Two-electron density-matrix bounds for the cyanide ion (CN⁻) at 2.4 Å, (8e, 7o)

The bond is stretched from 1.18 to 2.4 Å. H is the Coulomb Hamiltonian of 8 electrons in the 7 natural orbitals of a ¹A₁ CASSCF/STO-3G solution, with 3 inner orbitals (3 a₁) kept full. This finite model is defined by its integrals in double precision, and its lower bounds say nothing about the continuum.

Orbitals (C2v labels; main atomic weights):
1 (a₁): C 2sσ
2 (a₁): σ; N 2p 66%, C 2p 32%
3 (b₁), 4 (b₂): π; N 2p 54%, C 2p 46%
5 (b₁), 6 (b₂): π*; C 2p 54%, N 2p 46%
7 (a₁): σ*; C 2p 67%, N 2p 31%

The determinant Φ with occupations |2222000⟩ lies at −90.1592 hartree. E is H's lowest singlet eigenvalue, in millihartree (mEh) from there, and −E will be called the correlation energy. How closely does each positivity condition bound E, and what does it forbid?

Energy bounds are rounded outwards (lower ones down, upper ones up). The gaps and percentages that follow come from the printed numbers, and are rounded down where marked ≥.

⟨H⟩ is linear in the one- and two-electron density matrices (the moments), so its minimum under conditions that every state obeys is a lower bound, here certified in interval arithmetic. The minimizing moments are called the optimum. With annihilators a, occupations n = a†a and their total N, ⟨B†B⟩ ≥ 0 for any linear combination B of monomials aa (D), a†a† (Q) or a†a (G). For aaa (T1) or a†aa (T2), the three-electron terms cancel in ⟨B†B + BB†⟩ ≥ 0. The moments are spin-invariant, and obey the sum rules ⟨X(N − 8)⟩ = ⟨XS_z⟩ = 0 for X = 1 or a†a. So the 8 electrons form 10 singlet and 18 triplet pairs, and the 6 holes 6 and 9. The 209 distinct moments fill blocks of these sizes.
operators | A₁ | A₂ | B₁ | B₂
D, Q, spin 0 | 12 | 4 | 6 | 6
D, Q, spin 1 | 5 | 4 | 6 | 6
G, spin 0 | 17 | 8 | 12 | 12
G, spin 1 | 17 | 8 | 12 | 12
T1, spin 1/2 | 32 | 24 | 28 | 28
T1, spin 3/2 | 7 | 12 | 8 | 8
T2, spin 1/2 | 99 | 72 | 86 | 86
T2, spin 3/2 | 39 | 36 | 36 | 36

H couples Φ by V = 409 mEh to a function with occupations |2211110⟩ that lies Δ = 578 above it, so those two alone reach about Δ/2 − √(V² + Δ²/4) = −212. Full CI (142 ¹A₁ functions) gives a state Ψ with the leading weights |2222000⟩ 0.237, |2211110⟩ 0.175, |2202200⟩ 0.138, |2220020⟩ 0.138, |2200220⟩ 0.083, |2112101⟩ 0.045 and occupations 1.990, 1.695, 1.186, 1.186, 0.814, 0.814, 0.313. With such a weight, Φ may lie well above the Hartree–Fock determinant, which would make relative gaps look smaller. Ψ proves E ≤ −571.7 and is numerically exact, so a lower bound's gap to that is its own slack. Among cheaper upper bounds, CISD (30 functions) gives −425, CISDT (72 functions) gives −457 and CISDTQ (121 functions) gives −556.6.

In the ladder, Pauli caps each spin orbital at one electron. An eigenvalue is the least value of a condition's mean square over B with coefficients of norm 1, and the last column has those below −10⁻⁵ of the next two conditions, at each optimum.
conditions | E ≥ | gap | gap over −E | seconds | eigenvalues
D | −5920 | 5348.3 | 936% | 0.03 | Q −3.0, G −8.4
D+Pauli | −5342 | 4770.3 | 834% | 0.03 | Q −1.0, G −6.0
DQ | −2811 | 2239.3 | 392% | 0.04 | G −2.0, T1 −0.50
DG | −687.0 | 115.3 | 20% | 0.06 | Q −0.21, T1 −0.22
DQG | −613.9 | 42.2 | 7.4% | 0.09 | T1 −0.046, T2 −0.084
DQG+T1 | −609.7 | 38.0 | 6.6% | 0.2 | T2 −0.044
DQG+T2 | −597.5 | 25.8 | 4.5% | 0.6 | T1 −0.0023
DQG+T1+T2 | −597.3 | 25.6 | 4.5% | 0.7 | –

D alone lets orbital 1 [C 2sσ] hold 3.52 electrons, and Pauli closes 11% of the D gap.

The D+Pauli optimum violates Q, for example on orbital 1 [C 2sσ]. For B = a†₁↑a†₁↓, B†B = (1−n₁↑)(1−n₁↓) = 1 − n₁↑ − n₁↓ + n₁↑n₁↓ has the mean 0.004 in Ψ, but −0.666 in that optimum. In all, Q closes 53% of the D+Pauli gap. Imposing this inequality alone gives E ≥ −5188, or 6.1% of the gain from Q.

The DQ optimum violates G, for example on orbitals 2 [σ], 3 [π], 5 [π*] and 7 [σ*]. Take B₁ = a†₂↑a₃↑ and B₂ = a†₇↓a₅↓.
rounded mean of | Ψ | DQ
B₁†B₁ = (1−n₂↑)n₃↑ = n₃↑ − n₂↑n₃↑ | 0.103 | 0.024
B₂†B₂ = n₅↓(1−n₇↓) = n₅↓ − n₅↓n₇↓ | 0.355 | 0.023
B₁†B₂ = a†₃↑a₂↑a†₇↓a₅↓ = a†₃↑a†₇↓a₅↓a₂↑ | −0.136 | −0.433
In the last column the cross term's size exceeds the Cauchy–Schwarz limit √(0.024×0.023) = 0.023. For B = B₁ + B₂, ⟨B†B⟩ = 0.024 + 0.023 − 2×0.433 = −0.819, against 0.186 in Ψ. In all, G closes 98% of the DQ gap. Imposing this 2×2 block alone gains next to nothing. All of G on these 4 orbitals gives E ≥ −2447, or 17% of the gain from G.

The DG optimum violates Q, for example on orbitals 1 [C 2sσ], 4 [π] and 6 [π*]. Take B₁ = a†₆↑a†₆↓, B₂ = a†₄↑a†₄↓ and B₃ = a†₁↑a†₁↓.
rounded mean of | Ψ | DG
B₁†B₁ = (1−n₆↑)(1−n₆↓) = 1 − n₆↑ − n₆↓ + n₆↑n₆↓ | 0.460 | 0.474
B₂†B₂ = (1−n₄↑)(1−n₄↓) = 1 − n₄↑ − n₄↓ + n₄↑n₄↓ | 0.274 | 0.239
B₃†B₃ = (1−n₁↑)(1−n₁↓) = 1 − n₁↑ − n₁↓ + n₁↑n₁↓ | 0.004 | 0.061
B₁†B₂ = a₆↓a₆↑a†₄↑a†₄↓ = a†₄↑a†₄↓a₆↓a₆↑ | −0.354 | −0.326
B₁†B₃ = a₆↓a₆↑a†₁↑a†₁↓ = a†₁↑a†₁↓a₆↓a₆↑ | −0.011 | −0.131
B₂†B₃ = a₄↓a₄↑a†₁↑a†₁↓ = a†₁↑a†₁↓a₄↓a₄↑ | 0.008 | −0.053
For B = B₁ + B₂ + B₃, the last column gives ⟨B†B⟩ = 0.474 + 0.239 + 0.061 − 2×0.326 − 2×0.131 − 2×0.053 = −0.246, against 0.024 in Ψ. In all, Q closes 63% of the DG gap. Imposing this 3×3 block alone gives E ≥ −686.5, or 0.7% of the gain from Q. All of Q on these 3 orbitals gives E ≥ −678.8, or 11% of that gain.

The DQG optimum violates T1, for example on orbitals 2 [σ], 3 [π], 5 [π*] and 7 [σ*]. Take B₁ = a₇↓a₇↑a₃↑ and B₂ = a₇↑a₅↓a₂↑ (braces are anticommutators).
rounded mean of | Ψ | DQG
{B₁†, B₁} = n₃↑n₇↑n₇↓ + (1−n₃↑)(1−n₇↑)(1−n₇↓) = 1 − n₃↑ − n₇↑ − n₇↓ + n₃↑n₇↑ + n₃↑n₇↓ + n₇↑n₇↓ | 0.358 | 0.362
{B₂†, B₂} = n₂↑n₅↓n₇↑ + (1−n₂↑)(1−n₅↓)(1−n₇↑) | 0.070 | 0.013
{B₁†, B₂} = −[n₇↑ + (1−n₇↑)]a†₃↑a†₇↓a₅↓a₂↑ = −a†₃↑a†₇↓a₅↓a₂↑ | 0.136 | 0.115
In the last column the cross term's size exceeds the Cauchy–Schwarz limit √(0.362×0.013) = 0.069. For B = B₁ − 3B₂, ⟨B†B + BB†⟩ = 0.362 + 9×0.013 − 6×0.115 = −0.211, against 0.172 in Ψ. In all, T1 closes 10% of the DQG gap. Imposing this 2×2 block alone gives E ≥ −613.7, or 4.8% of the gain from T1. All of T1 on these 4 orbitals gives E ≥ −612.4, or 36% of that gain.

The DQG optimum violates T2, for example on orbitals 2 [σ], 3 [π], 5 [π*] and 7 [σ*]. Take B₁ = a†₅↓a₇↓a₇↑ and B₂ = a†₃↑a₇↑a₂↑.
rounded mean of | Ψ | DQG
{B₁†, B₁} = (1−n₅↓)n₇↑n₇↓ + n₅↓(1−n₇↑)(1−n₇↓) = n₅↓ − n₅↓n₇↑ − n₅↓n₇↓ + n₇↑n₇↓ | 0.358 | 0.361
{B₂†, B₂} = n₂↑(1−n₃↑)n₇↑ + (1−n₂↑)n₃↑(1−n₇↑) | 0.070 | 0.016
{B₁†, B₂} = −[n₇↑ + (1−n₇↑)]a†₃↑a†₇↓a₅↓a₂↑ = −a†₃↑a†₇↓a₅↓a₂↑ | 0.136 | 0.115
In the last column the cross term's size exceeds the Cauchy–Schwarz limit √(0.361×0.016) = 0.076. For B = B₁ − 3B₂, ⟨B†B + BB†⟩ = 0.361 + 9×0.016 − 6×0.115 = −0.185, against 0.172 in Ψ. In all, T2 closes 39% of the DQG gap. Imposing this 2×2 block alone gives E ≥ −613.6, or 1.8% of the gain from T2. All of T2 on these 4 orbitals gives E ≥ −612.0, or 12% of that gain.

The DQG+T1 optimum violates T2, for example on orbitals 2 [σ], 3, 4 [π] and 5, 6 [π*]. Take B₁ = a†₆↓a₅↑a₄↑, B₂ = a†₄↓a₄↑a₃↑ and B₃ = a†₂↓a₃↑a₂↑, with {B₁†, B₃} = 0.
rounded mean of | Ψ | DQG+T1
{B₁†, B₁} = n₄↑n₅↑(1−n₆↓) + (1−n₄↑)(1−n₅↑)n₆↓ = n₆↓ + n₄↑n₅↑ − n₄↑n₆↓ − n₅↑n₆↓ | 0.3648 | 0.2820
{B₂†, B₂} = n₃↑n₄↑(1−n₄↓) + (1−n₃↑)(1−n₄↑)n₄↓ | 0.0647 | 0.0714
{B₃†, B₃} = n₂↑(1−n₂↓)n₃↑ + (1−n₂↑)n₂↓(1−n₃↑) | 0.0418 | 0.0311
{B₁†, B₂} = −[n₄↑ + (1−n₄↑)]a†₄↓a†₅↑a₆↓a₃↑ = −a†₄↓a†₅↑a₆↓a₃↑ | −0.1037 | −0.0630
{B₂†, B₃} = −[n₃↑ + (1−n₃↑)]a†₂↓a†₄↑a₄↓a₂↑ = −a†₂↓a†₄↑a₄↓a₂↑ | 0.0303 | 0.0477
For B = B₁ + 3B₂ − 4B₃, the last column gives ⟨B†B + BB†⟩ = 0.2820 + 9×0.0714 + 16×0.0311 − 6×0.0630 − 24×0.0477 = −0.1006, against 0.2665 in Ψ. In all, T2 closes 33% of the DQG+T1 gap. Imposing this 3×3 block alone gains next to nothing. All of T2 on these 5 orbitals gives E ≥ −609.3, or 3.2% of the gain from T2.

The optima's moments, here and above, are uncertified. In this selection, n with no arrow counts both spins, and S is an orbital's spin.
rounded mean of | Ψ | DQG+T1+T2 | DQG+T1 | DQG | DQ
n₁ | 1.990 | 1.984 | 1.975 | 1.974 | 1.981
n₂ | 1.695 | 1.529 | 1.582 | 1.635 | 1.022
n₃, n₄ | 1.186 | 1.265 | 1.272 | 1.257 | 1.022
n₅, n₆ | 0.814 | 0.742 | 0.736 | 0.746 | 0.978
n₇ | 0.313 | 0.473 | 0.427 | 0.383 | 0.998
a†₅↑a†₅↓a₃↓a₃↑ | −0.354 | −0.321 | −0.335 | −0.349 | −0.137
a†₇↑a†₇↓a₂↓a₂↑ | −0.248 | −0.252 | −0.291 | −0.298 | −0.046
a†₇↑a†₇↓a₁↓a₁↑ | −0.052 | −0.037 | −0.062 | −0.073 | 0.000
S₃·S₄ | −0.102 | −0.088 | −0.066 | −0.075 | 0.264
S₃·S₆ | −0.091 | −0.058 | −0.067 | −0.128 | −0.472

So −597.3 ≤ E ≤ −571.7. CISD provably holds at least 425/613.9 ≥ 69.2% of the correlation energy by DQG, and 425/597.3 ≥ 71.1% by DQG+T1+T2.